Free energy of the Ising model with couplings of both signs on the dice lattice with two types of bond

The infinite dice lattice has sites A, B and C in each cell (x,y). With a bare letter meaning cell 0, the bonds of type 1 are the translates of A–B, A–B(−1,0), B–C and B–C(−1,0); those of type 2 are the translates of A–B(0,−1) and B–C(0,−1). Each site has a spin + or −, and δᵢⱼ is 1 for equal spins and 0 otherwise. The Boltzmann weight has a factor (1/3)^δᵢⱼ for each bond of type 1 and (6/5)^δᵢⱼ for each bond of type 2. Up to a shift of the energy's zero, that is H = −ΣJσᵢσⱼ with βJ₁ = −0.549 and βJ₂ = 0.091. Z sums these weights on a box of N sites with free boundaries. Bound p = lim (ln Z)/N, which is −βf per site.

Bounds are rounded outwards (lower ones down, upper ones up). Gaps and percentages come from the printed numbers.

Label sublattices by y mod 2, and give the states +, − independent probabilities (1/10, 9/10) on A₀ and C₀; (9/10, 1/10) on A₁ and C₁; (40/41, 1/41) on B₀; (1/41, 40/41) on B₁. By Gibbs–Bogoliubov, p is at least any state's entropy plus its mean log weight, here 0.2549 + 0.1593 ln(1/3) + 0.5870 ln(6/5), so p ≥ 0.1869.

Order the sites by y, then x, then letter, and write the weight as a product of one factor W per site, which depends on that site and on a few earlier ones, its shield. Summing over the last site turns its W into a number R(shield), and so on backwards, so each site multiplies Z by between min R and max R. Moving a positive factor from some sites in one W to their translates in another leaves p unchanged, and can make R more even. Each site is numbered 0, and its shield 1, 2, … is the first k of its list, but always includes those before the semicolon, with which it interacts.
A: B(−1,0), B(0,−1); C(−1,0), C(0,−1), B(1,−1), C(1,−1), B(2,−1), C(2,−1), B(3,−1), C(−2,0), C(3,−1)
B: A, C(−1,0), C(0,−1); B(1,−1), C(1,−1), B(2,−1), C(2,−1), B(−1,0), B(3,−1), C(−2,0), C(3,−1)
C: B; C(1,−1), B(2,−1), B(1,−1), C(2,−1), B(3,−1), C(−1,0), C(3,−1), B(−1,0), B(4,−1), C(−2,0)
Shield states are listed up to reversing all spins.

With nothing moved, only the sites that interact with site 0 matter.
A: W = (1/3)^δ₀₁ · (6/5)^δ₀₂, so R(++) = 2/5 + 1 = 7/5, R(+−) = 1/3 + 6/5 = 23/15.
B: W = (1/3)^(δ₀₁ + δ₀₂) · (6/5)^δ₀₃, so R(+++) = 2/15 + 1 = 17/15, R(++−) = 1/9 + 6/5 = 59/45, R(+−+) = R(+−−) = 2/5 + 1/3 = 11/15.
C: W = (1/3)^δ₀₁, and R = 1/3 + 1 = 4/3 always.
Hence 7/5 × 11/15 × 4/3 ≤ e^(3p) ≤ 23/15 × 59/45 × 4/3, and 0.104 ≤ p ≤ 0.329.

At k = 3, move factors from 1,3 of A to 1,0 of C; 1,2 of B to 0,3 of A and 2,3 of B to 0,2 of C.
A: W = (1/3)^δ₀₁ · (6/5)^δ₀₂ · (5/4)^δ₁₃ · (5/3)^δ₀₃, so R(+++) = 5/6 + 5/4 = 25/12, R(++−) = 2/5 + 5/3 = 31/15, R(+−+) = 25/36 + 3/2 = 79/36, R(+−−) = 1/3 + 2 = 7/3.
B: W = (1/3)^(δ₀₁ + δ₀₂) · (6/5)^δ₀₃ · (3/5)^δ₁₂ · (13/12)^δ₂₃, so R(+++) = 13/150 + 13/20 = 221/300, R(++−) = 1/15 + 18/25 = 59/75, R(+−+) = 2/5 + 1/3 = 11/15, R(+−−) = 13/36 + 13/30 = 143/180.
C: W = (1/3)^δ₀₁ · (4/5)^δ₀₁ · (12/13)^δ₀₂, so R(+++) = R(++−) = 16/65 + 1 = 81/65, R(+−+) = R(+−−) = 4/15 + 12/13 = 232/195.
Hence 31/15 × 11/15 × 232/195 ≤ e^(3p) ≤ 7/3 × 143/180 × 81/65, and 0.196 ≤ p ≤ 0.280.

At k = 4, move factors from 1,2 of A to 0,4 of B; 1,3 of A to 1,0 of C; 2,3 of A to 4,0 of C; 1,2 of B to 0,3 of A; 1,3 of B to 0,4 of A and 2,3 of B to 0,2 of C.
A: W = (1/3)^δ₀₁ · (6/5)^δ₀₂ · (15/14)^δ₁₂ · (19/15)^δ₁₃ · (21/22)^δ₂₃ · (13/8)^δ₀₃ · (13/14)^δ₀₄, so R(++++) = 2.077, R(+++−) = 0.842 + 1.203 = 2.045, R(++−+) = 2.139, R(++−−) = 2.045, R(+−++) = 0.637 + 1.520 = 2.157, R(+−+−) = 2.098, R(+−−+) = 2.157, R(+−−−) = 2.047.
B: W = (1/3)^(δ₀₁ + δ₀₂) · (6/5)^δ₀₃ · (14/15)^δ₀₄ · (8/13)^δ₁₂ · (14/13)^(δ₁₃ + δ₂₃), so R(++++) = 0.0888 + 0.7137 = 0.8025, R(+++−) = 0.0952 + 0.6661 = 0.7613, R(++−+) = 0.0638 + 0.7385 = 0.8023, R(++−−) = 0.0684 + 0.6892 = 0.7576, R(+−++) = R(+−−−) = 0.40205 + 0.35897 ≈ 0.7610, R(+−+−) = R(+−−+) = 0.4308 + 0.3350 = 0.7658.
C: W = (1/3)^δ₀₁ · (15/19)^δ₀₁ · (22/21)^δ₀₄ · (13/14)^δ₀₂, so R(++++) = R(++−+) = 0.256 + 1 = 1.256, R(+++−) = R(++−−) = 0.244 + 1.048 = 1.292, R(+−++) = R(+−−+) = 0.2757 + 0.9286 ≈ 1.204, R(+−+−) = R(+−−−) = 0.263 + 0.973 = 1.236.
Hence, rounding outwards, 2.044 × 0.7576 × 1.204 ≤ e^(3p) ≤ 2.158 × 0.8026 × 1.292, and 0.207 ≤ p ≤ 0.269.

Next, arbitrary moved factors are optimized for each side separately, the lower one by a local search. The upper bound is then the Markov entropy decomposition, which replaces the entropy per site by that of a site given its shield. Gaps are relative to Δ = p − 0.0215, the gain over uniformly random states, which is 0.218 at the midpoint of the best bounds.
k | shield states | p ≥ | p ≤ | gap/Δ | time
1 | 7 | 0.104 | 0.329 | 103% | 0.08 s
2 | 8 | 0.104 | 0.318 | 98% | 0.08 s
3 | 12 | 0.200 | 0.272 | 33% | 0.1 s
4 | 24 | 0.215 | 0.260 | 21% | 0.1 s
5 | 48 | 0.222 | 0.254 | 15% | 0.1 s
7 | 192 | 0.231 | 0.248 | 7.8% | 0.2 s
9 | 768 | 0.234 | 0.245 | 5.0% | 0.9 s
11 | 3,072 | 0.2357 | 0.2437 | 3.7% | 19 s

Adding C(−1,0) for A and B(2,−1) for C at k = 3 divides the gap by 3.0, while adding C(1,−1) for C at k = 2 removes 4.9% of it. The table's lower bounds first beat the product state's at k = 3. The Bethe approximation, 0.2182, lies 8.0% of Δ below the best lower bound. At k = 7, the upper bound is 0.329 with nothing moved, no better with one-site factors and 0.248 with pairs, as with all factors.

The local distribution that attains the k = 11 upper bound has, uncertified, ⟨δᵢⱼ⟩ = 0.185 on type 1 and ⟨δᵢⱼ⟩ = 0.638 on type 2, against 0.120 and 0.880 in the product state. With the weight (6/5)^(δᵢⱼ) changed to w^(δᵢⱼ), the bounds on p are these.
w | product state ≥ | k = 7 ≥ | k = 7 ≤
10/11 | 0.072 | 0.1384 | 0.1468
11/10 | 0.135 | 0.2018 | 0.2103
8/7 | 0.158 | 0.214 | 0.227
6/5 | 0.186 | 0.231 | 0.248
5/4 | 0.211 | 0.245 | 0.266
4/3 | 0.250 | 0.269 | 0.297
5/3 | 0.386 | 0.360 | 0.412